Delsarte–Yudin bounds for 16 particles on a circle with the Hertzian repulsion max(0, 1 − r/1.7)^(5/2)

N = 16 classical particles lie on the unit circle in ℝ², and r is the chord between two. The energy E sums max(0, 1 − r/1.7)^(5/2) over all 120 pairs, and E₀ is its minimum. Particles may coincide.

Bounds are rounded outwards (lower ones down, upper ones up). Gaps and the slack on the trial come from the printed bounds, and shares of the slack are rounded so that they add up.

Write max(0, 1 − r/1.7)^(5/2) as f(t), with t = x·y = 1 − r²/2. For a pair at the angle θ put P_k(t) = cos kθ. By the addition theorem, each structure factor S_k = 1 + (1/8) Σ_pairs P_k(t) is a sum of squares. For h = Σ c_k P_k,
E = 128 c₀ − 8 h(1) + Σ_pairs (f − h) + 8 Σ_(k≥1) c_k S_k,
so E₀ ≥ 128 c₀ − 8 h(1) if h ≤ f and c₁, c₂, … ≥ 0. Numerically f = 0.160 + 0.280 P₁ + 0.189 P₂ + 0.106 P₃ + 0.0582 P₄ + 0.0371 P₅ + 0.0262 P₆ + 0.0191 P₇ + 0.0146 P₈ + … No coefficient with 1 ≤ k ≤ 20 is below −10⁻⁵.

Linear programs find h, and interval arithmetic proves h ≤ f. The dual optimum (uncertified) gives a particle w partners at each contact point t, and its first negative S_k shows the least degree worth trying next.
degree | t (w) with w ≥ 0.01 | f(t) | lower bound | next S_k ≤ −0.002 (k ≤ 30) | seconds
1 | −0.067 (15) | 0.007 | 0.8 | S₂ = −14 | 0.04
2 | −1 (5.2), 0.429 (9.8) | 0, 0.084 | 6.57 | S₃ = −14 | 0.04
3 | −0.719 (7.8), 0.642 (7.2) | 0, 0.179 | 10.28 | S₄ = −14 | 0.05
4 | −1 (3.1), −0.333 (6.2), 0.75 (5.6) | 0, 0.0003, 0.261 | 11.74 | S₅ = −13 | 0.09
5 | −0.87 (5.2), −0.032 (5.2), 0.812 (4.6) | 0, 0.009, 0.327 | 12.378 | S₆ = −13 | 0.09
7 | −0.926 (3.9), −0.401 (3.9), 0.342 (3.8), 0.875 (3.3) | 0, 3×10⁻⁵, 0.06, 0.419 | 12.981 | S₈ = −12 | 0.1
9 | −0.953 (3.1), −0.601 (3.1), −0.032 (3.1), 0.539 (3), 0.904 (2.6) | 0, 0, 0.009, 0.125, 0.475 | 13.1606 | S₁₀ = −11 | 0.06
12 | −1 (1.2), …, −0.163 (2.4), 0.293 (2.3), 0.678 (2.2), 0.921 (2.1) | 0, …, 0.003, 0.05, 0.203, 0.514 | 13.23280 | S₁₃ = −8.0 | 0.08
30 | −1 (1), …, 0 (2), 0.383 (2), 0.707 (2), 0.924 (2) | 0, …, 0.012, 0.071, 0.224, 0.521 | 13.2396201 | – | 0.2

The best of 300 descents has, numerically, the same distances around every particle. Its pairs lie at t = −1 (×8), −0.924 (×16), −0.707 (×16), −0.383 (×16), 0 (×16), 0.383 (×16), 0.707 (×16), 0.924 (×16), where f = 0, 0, 0, 7.017×10⁻⁵, 0.01159, 0.07062, 0.2241, 0.5211 (at the unrounded t). Its S_k start 0, 0, 0, 0, 0, 0, 0, 0. Its verified energy gives 13.2396201 ≤ E₀ ≤ 13.2396202. Random positions average 19.190, so the correlation energy (the amount that the upper bound saves) is 5.950. Relative to the correlation energy, the gap is 209% at degree 1, 112% at 2, 50% at 3, 25% at 4, 14% at 5, 4.3% at 7, 1.3% at 9, 0.11% at 12 and under 0.0001% at 30.

A short certificate is exactly
h = 0.150468 + 0.26156 P₁ + 0.17204 P₂ + 0.08965 P₃ + 0.04273 P₄ + 0.02256 P₅ + 0.01271 P₆ + 0.00656 P₇ + 0.0031 P₈ + 0.00122 P₉,
with h ≤ f proved on 34 subintervals. It has h(1) = 0.762598 against f(1) = 1, so E₀ ≥ 13.1591. Its slack on the trial is 0.0805. From unrounded values, the S_k supply under 0.1% of that. The table shares out the rest, assigning the trial's pairs to the nearest local minimum of f − h.
t | P₁, P₂, P₃, P₄, P₅, P₆, P₇, P₈, P₉ | f | h | pairs | share of slack
−0.953 | −0.953, 0.816, −0.603, 0.333, −0.032, −0.273, 0.551, −0.778, 0.932 | 0 | −0.000017 | 24 | 7.1%
−0.602 | −0.602, −0.275, 0.933, −0.849, 0.088, 0.742, −0.982, 0.44, 0.452 | 0 | −0.000020 | 32 | 15.3%
−0.032 | −0.032, −0.998, 0.096, 0.992, −0.159, −0.982, 0.222, 0.967, −0.284 | 0.009444 | 0.009424 | 16 | 0.8%
0.539 | 0.539, −0.419, −0.991, −0.649, 0.291, 0.963, 0.747, −0.158, −0.917 | 0.124926 | 0.124925 | 32 | 58.6%
0.904 | 0.904, 0.634, 0.243, −0.195, −0.596, −0.882, −0.999, −0.924, −0.672 | 0.474649 | 0.474643 | 16 | 18.2%

The same h gives E₀ ≥ 0.075234N² − 0.381299N for every N.
N | lower | upper
14 | 9.4076 | 9.4414
15 | 11.2081 | 11.2620
16 | 13.1591 | 13.2396202
17 | 15.260 | 15.378
18 | 17.512 | 17.678